A renormalized lower bound for a spin-½ chain with XIZ, ZIX, XX, XZ and ZX terms

Each site n ∈ ℤ has a spin ½, with Pauli matrices Xₙ, Yₙ, Zₙ, and

H = Σₙ [XₙZₙ₊₂ + ZₙXₙ₊₂ + XₙXₙ₊₁ − 0.75 (XₙZₙ₊₁ + ZₙXₙ₊₁)].

Bound the ground-state energy per site, e, by consistent marginals that a matrix-product tensor compresses.

Bounds are rounded outwards (lower ones down, upper ones up). Gaps come from the printed numbers.

Turning every second spin by π about y makes the summand XₙZₙ₊₂ + ZₙXₙ₊₂ − XₙXₙ₊₁ + 0.75 (XₙZₙ₊₁ + ZₙXₙ₊₁), and all below is in that frame. Take the matrix-product state with A(↑) = [[20, −2], [2, 11]] and A(↓) = [[−10, −4], [4, −6]]. On the entries 11, 12, 22 of a symmetric M, its transfer map M → ΣAMAᵀ is [[500, 0, 20], [0, 260, 2], [20, −4, 157]], with leading eigenvalue 501.16. Contracting with the left and right fixed points [[0.945, −0.0005], [−0.0005, 0.055]] and [[0.945, 0.0005], [0.0005, 0.055]] (shown rounded) gives ⟨XₙZₙ₊₂⟩ = −0.4905, ⟨ZₙXₙ₊₂⟩ = −0.4905, ⟨XₙXₙ₊₁⟩ = 0.6057, ⟨XₙZₙ₊₁⟩ = −0.5098 and ⟨ZₙXₙ₊₁⟩ = −0.5098, so e ≤ −2.3514. Bond dimension χ = 32 gives e ≤ −2.3915. The best product state found has −2.3200, which puts the correlation energy at about 0.0715. Gaps to −2.3915, in brackets below, are fractions of that.

Minimizing the energy over density matrices of a window whose left and right marginals agree gives e ≥ −2.641 on 3 sites (349%), −2.641 on 4 (349%), −2.405 on 5 (19%), −2.3997 on 6 (11%) and −2.3958 on 7 (6.0%), the last in 2 s.

Beyond six sites, keep only ω = (1⊗W⊗1)ρ(1⊗W⊗1)ᵀ, of side 4χ², where W sends the inner spins to the product of their matrices: ↑↑ → [[396, −62], [62, 117]], ↑↓ → [[−208, −68], [24, −74]], ↓↑ → [[−208, −24], [68, −74]], ↓↓ → [[84, 64], [−64, 20]], and so on. If R and L multiply in one more spin's matrix on the right and on the left, the next length's ω′ ⪰ 0 has tr_right ω′ = (1⊗R)ω(1⊗R)ᵀ and tr_left ω′ = (L⊗1)ω(L⊗1)ᵀ. The true state meets all these conditions whatever the tensor, so each entry below is a lower bound on e. A column ends when it stalls, closes the gap or grows costly.

sites | side of ρ | the tensor above | a χ = 3 tensor with energy −2.3901 | a χ = 4 tensor with energy −2.3914
8 | 256 | −2.3994 (11%), 0.2 s | −2.3983 (9.5%), 0.7 s | −2.3958 (6.0%), 4 s
12 | 4096 | −2.3994 (11%), 0.4 s | −2.3983 (9.5%), 2 s | −2.3944 (4.1%), 14 s
16 | 65536 | not run | not run | −2.3944 (4.1%), 37 s

Compression leaves a gap of 0.0029 at best in this table, 1.5 times smaller than the 0.0043 of seven full sites. A random χ = 2 tensor gives −2.3994 (11%) on 12 sites. Altogether −2.3944 ≤ e ≤ −2.3915. The lower bound comes from the table's entry for 16 sites and χ = 4, and the upper from the state with χ = 32, by separate certificates that are not printed.

uncertified mean, in the turned frame | optimum on 16 sites, χ = 4 | a trial state of large χ
XₙZₙ₊₂ | −0.5415 | −0.5373
ZₙXₙ₊₂ | −0.5415 | −0.5373
XₙXₙ₊₁ | 0.5913 | 0.5933
XₙZₙ₊₁ | −0.4801 | −0.4824
ZₙXₙ₊₁ | −0.4801 | −0.4824